Spin conditions in density-matrix bounds: LiN, (4e, 5o)

The bond length is set to 1.85 Å. H is the Coulomb Hamiltonian of 4 electrons in the 5 natural orbitals of a CASSCF/cc-pVTZ solution, averaged equally over ³A₂ and ¹A₂, with 3 inner orbitals (3 a₁) kept full. This finite model is defined by its integrals in double precision, and its lower bounds say nothing about the continuum.

Orbitals (C2v labels; main atomic weights; outer means beyond the valence shells):
1 (a₁): σ on N; N 2s 51%, N 2p 48%
2 (b₁), 3 (b₂): N 2pπ
4 (b₁), 5 (b₂): partly outer π

The determinant Φ with occupations |21100⟩ and unpaired spins up lies at −61.8266 hartree. E is H's lowest triplet eigenvalue, in millihartree (mEh) from there, and −E will be called the correlation energy. How much does each way of imposing the spin tighten the lower bound, and can the bounds order the triplet and the singlet of this H?

Energy bounds are rounded outwards (lower ones down, upper ones up). The gaps and percentages that follow come from the printed numbers, and are rounded up where marked ≤.

⟨H⟩ is linear in the one- and two-electron density matrices (the moments), so its minimum under conditions that every state obeys is a lower bound, here certified in interval arithmetic. The minimizing moments are called the optimum. With annihilators a, occupations n = a†a and their total N, ⟨B†B⟩ ≥ 0 for any linear combination B of monomials aa (D), a†a† (Q) or a†a (G). For aaa (T1) or a†aa (T2), the three-electron terms cancel in ⟨B†B + BB†⟩ ≥ 0. T2′ is ⟨B†B + CC†⟩ ≥ 0, where C is of type a†aa and B adds single annihilators to it.

Full CI (12 ³A₂ functions) gives a state Ψ with the leading weights |21100⟩ 0.9907, |02110⟩ 0.0025, |01201⟩ 0.0025, |20011⟩ 0.0019, |01120⟩ 0.0012, |01102⟩ 0.0012 and occupations 1.985, 1.001, 1.001, 0.007, 0.007. Ψ proves E ≤ −15.104 and is numerically exact, so a lower bound's gap to that is its own slack. The lowest singlet (¹A₂, led by |21100⟩ 0.988, |20011⟩ 0.0034) is at most 37.622 and the lowest quintet (⁵B₁, led by |11101⟩ 0.982, |10111⟩ 0.018) is at most 771.2.

With only ⟨X(N − 4)⟩ = 0, for X = 1 or a†a, every spin is admitted. ⟨X(S_z − 1)⟩ = 0 admits every S ≥ 1. ⟨S²⟩ = 2 on spin-averaged moments admits mixtures, such as 2/3 singlet and 1/3 quintet (2/3×0 + 1/3×6 = 2). Those trial states give 2/3×37.622 + 1/3×771.2 ≈ 282.1, which is above E, so this mixture does no harm. One can also fix ⟨S²⟩ together with any S_z of the triplet. In the top component, S_z = 1, which is Ψ's and has 3 ↑ and 1 ↓ electrons, ⟨S₋S₊⟩ = 2 − 1×2 = 0, so ⟨XS₊⟩ = 0 as well.

Lower bounds on E, with gaps over the correlation energy:
imposed | moments | DQG | DQG+T1 | DQG+T1+T2′ | seconds | ⟨S²⟩ at DQG
no spin | 70 | −25.77 (71%) | −22.60 (50%) | −15.149 (0.30%) | 0.09/0.1/0.4 | 1.96
S², averaged | 70 | −23.46 (55%) | −18.26 (21%) | −15.144 (0.26%) | 0.09/0.1/0.3 | 2.00
S_z = 1 alone | 153 | −15.114 (0.066%) | −15.106 (≤ 0.014%) | −15.105 (≤ 0.0067%) | 0.2/0.3/0.8 | 2.00
S², S_z = 0 | 153 | −20.09 (33%) | −16.957 (12%) | −15.109 (0.033%) | 0.2/0.3/1 | 2.00
S², S_z = 1, S₊ | 153 | −15.109 (0.033%) | −15.106 (≤ 0.014%) | −15.105 (≤ 0.0067%) | 0.2/0.3/0.7 | 2.00

The top component closes 99.9% of the averaged DQG gap.

With averaged moments, the DQG optimum violates T1, for example on orbitals 1 [σ on N], 2 [N 2pπ] and 4 [partly outer π]. Take B₁ = a₄↑a₂↓a₁↑ and B₂ = a₄↑a₂↑a₁↓ (braces are anticommutators).
rounded mean of | averaged Ψ | DQG
{B₁†, B₁} = n₁↑n₂↓n₄↑ + (1−n₁↑)(1−n₂↓)(1−n₄↑) = 1 − n₁↑ − n₂↓ − n₄↑ + n₁↑n₂↓ + n₁↑n₄↑ + n₂↓n₄↑ | 0.0018 | 0.0007
{B₂†, B₂} = n₁↓n₂↑n₄↑ + (1−n₁↓)(1−n₂↑)(1−n₄↑) | 0.0018 | −0.0009
{B₁†, B₂} = [n₄↑ + (1−n₄↑)]a†₁↑a†₂↓a₂↑a₁↓ = a†₁↑a†₂↓a₂↑a₁↓ | 0.0000 | 0.0036
The last column's −0.0009 for B₂ is already impossible, and the cross term makes it worse. For B = B₁ − B₂, ⟨B†B + BB†⟩ = 0.0007 − 0.0009 − 2×0.0036 = −0.0074, against 0.0036 in the averaged Ψ.

With averaged moments, the DQG optimum violates T2, for example on orbitals 1 [σ on N] and 2 [N 2pπ]. For B = a†₁↓a₂↓a₁↑, {B†, B} = n₁↑(1−n₁↓)n₂↓ + (1−n₁↑)n₁↓(1−n₂↓) = n₁↓ − n₁↑n₁↓ + n₁↑n₂↓ − n₁↓n₂↓ has the rounded mean 0.000 in the averaged Ψ, but −0.003 in that optimum.

The singlet is bounded with averaged moments and ⟨S²⟩ = 0. With the top component's bounds and the two trial energies, that encloses its height above the triplet.
conditions | singlet ≥ | at least | at most
DQG | 30.48 | 30.48 − (−15.104) = 45.584 | 37.622 − (−15.109) = 52.731
DQG+T1 | 32.38 | 32.38 − (−15.104) = 47.484 | 37.622 − (−15.106) = 52.728
DQG+T1+T2′ | 37.605 | 37.605 − (−15.104) = 52.709 | 37.622 − (−15.105) = 52.727
DQG proves that the triplet is the lower of the two in these orbitals, and the last rung pins the splitting to a width of 0.018, or 0.034% of the trial energies' difference.